Josephson array at offset charge 1/2 on the sodalite net: moment bootstrap

On the infinite sodalite net (the corners and edges of space-filling truncated octahedra), each site has a phase θ and an integer charge n = −i∂/∂θ. A site has 4 neighbours. With ν = n − 1/2 and θ_ij = θ_i − θ_j,
H = ½ Σ ν_i² + 0.2 Σ_⟨ij⟩ ν_i ν_j − 0.05 Σ_⟨ij⟩ cos θ_ij.
Bound the ground-state energy per site, e.

Bounds and proved ranges are rounded outwards (lower ends down, upper ends up). Gaps come from the rounded bounds.

A first lower bound is an uncertainty relation. Let C + iS = 0.05 Σ_j exp i(θ − θ_j) around a site, so that C² + S² ≤ 0.04. For A = ν − i(3)S, A†A ≥ 0 reads ν² ≥ 3C − 9S². Using 2ν_i ν_j ≥ −ν_i² − ν_j², a site's energy is at least 0.1ν² − ½C ≥ 0.9C² − 0.2C − 0.036, so e ≥ −53/1125. Using instead ν² ≥ 1/4 and C ≤ 0.2 gives −0.075.

Trial states give the upper bounds 0.0251 from a mean-field product with ⟨n⟩ = 0.00 to 1.00 and |⟨exp iθ⟩| = 0.00; 0.0234 from a product of clusters of 4 sites.

The bootstrap works with the moments of a large periodic lattice's ground state, which stays a ground state when averaged over the space group, complex conjugation, the global phase and (θ, ν) → (−θ, −ν). Let 1 be a neighbour of site 0, and average over the choices. Products are Weyl-ordered. Then
e = ½⟨ν²⟩ + 0.4⟨ν₀ν₁⟩ − 0.1⟨cos(θ₀ − θ₁)⟩.
Minimizing this under constraints that the ground state obeys gives a lower bound. For any operators O, the matrix ⟨O†O′⟩ is positive (positivity), and ⟨[H, O]⟩ = 0 (stationarity). As no O can lower the energy, the matrix G(O, O′) = ½⟨O†[H, O′] + O′†[H, O]⟩ is positive too (stability). For example,
G(ν, ν) = 0.1⟨cos(θ₀ − θ₁)⟩
G(exp(iθ), exp(iθ)) = 1/2

The first rung is positivity for the operators 1, ν₀, and ν_j and exp ±iθ_0j for the 4 neighbours j of site 0. Later rungs add stationarity and stability, which grow with the moments in use, and these groups of operators (not counting any that the first rung has):
phases (15 operators): exp iθ within two steps
far (34 operators): ν and exp iθ_ij on bonds with an end within one step
two-step (32 operators): exp iθ_ik for two-step paths ijk that contain site 0
doubles (44 operators): exp 2iθ_ij on bonds at site 0, and exp ±i(θ_ji + θ_jk) for paths ijk that contain site 0
kicks (26 operators): exp iθ_i times 1, ν_i, ν_j or exp iθ_ij on the same bonds
currents (16 operators): ν_i exp ±iθ_ij there
integers: ⟨O†N(N − 1)O′⟩ is positive for phase factors O, as N = n₀ or n₀ + n_j is a whole number
Each dual certificate is checked in interval arithmetic. Its residual is controlled by a priori bounds from ⟨ν²⟩ ≤ 3.3, which holds because e is at most the energy of n = 0.

Each row keeps the earlier constraints. Where there was a choice, the first column shows the gap that each candidate would leave, and the best was taken. Gaps to 0.0234 are relative to the best trial state's gain over the state n = 0, which is 0.225 − 0.0234 = 0.2016.
gap if added | added | moments | largest matrix | e ≥ | gap | seconds (other candidates excluded)
– | first rung | 10 | 14 | −0.0145 | 19% | 0.01
phases 19%, far 18%, two-step 16%, doubles 16%, kicks 14%, currents 14%, integers 8.3%, stationarity 19%, stability 19% | integers | 42 | 14 | 0.0067 | 8.3% | 0.02
phases 8.3%, far 7.0%, two-step 6.9%, doubles 5.1%, kicks 5.0%, currents 6.2%, stationarity 8.3%, stability 8.3% | kicks | 53 | 26 | 0.0134 | 5.0% | 0.03
phases 4.5%, far 4.1%, two-step 4.4%, doubles 5.0%, currents 5.0%, stationarity 4.9%, stability 5.0% | far | 85 | 48 | 0.0151 | 4.1% | 0.07
phases 3.6%, two-step 3.4%, doubles 4.0%, currents 3.7%, stationarity 4.1%, stability 4.1% | two-step | 213 | 80 | 0.0165 | 3.4% | 0.2
phases 3.3%, doubles 2.5%, currents 2.9%, stationarity 3.3%, stability 3.4% | doubles | 366 | 124 | 0.0184 | 2.5% | 0.6
phases 2.5%, currents 2.1%, stationarity 2.5%, stability 2.5% | currents | 376 | 140 | 0.0191 | 2.1% | 0.8
phases 2.1%, stationarity 2.1%, stability 2.1% | stationarity | 376 | 140 | 0.0191 | 2.1% | 0.4
phases 2.1%, stability 2.1% | phases | 376 | 140 | 0.0191 | 2.1% | 0.5
– | stability | 871 | 140 | 0.0191 | 2.1% | 3
The last rung has 45 stationarity equations. Its gap is 13% without integers, 3.1% without far, 2.6% without doubles, 2.5% without two-step, 2.5% without currents and still 2.1% without any one of stationarity, stability, phases or kicks.

Some optimal moments of the first and last rungs follow. They are uncertified, and quantities at an optimum use their unrounded values. Extremizing a moment on the last rung, with the energy held below the best trial state's, proves a range for it. A dash marks a first-rung moment that isn't in e.
moment | first rung | last rung | proved range
⟨ν²⟩ | 0.031 | 0.250 | 0.249 to 0.292
⟨cos(θ₀ − θ₁)⟩ | 0.27 | 0.13 | 0.03 to 0.26
⟨ν₀ν₁⟩ | −0.008 | −0.232 | −0.278 to −0.189
⟨cos(2θ₀ − 2θ₁)⟩ | – | −0.01 | −0.11 to 0.11
In all, 0.0191 ≤ e ≤ 0.0234.

With integers, kicks, far, two-step and doubles added, at other Josephson couplings:
factor | e ≥ | trial state's e | ⟨ν²⟩
1/4 | 0.02466 | 0.02490 | 0.2499 to 0.2523
1/2 | 0.0235 | 0.0246 | 0.249 to 0.261
2 | −0.008 | 0.019 | 0.24 to 0.51
4 | −0.096 | −0.038 | 0.24 to 0.91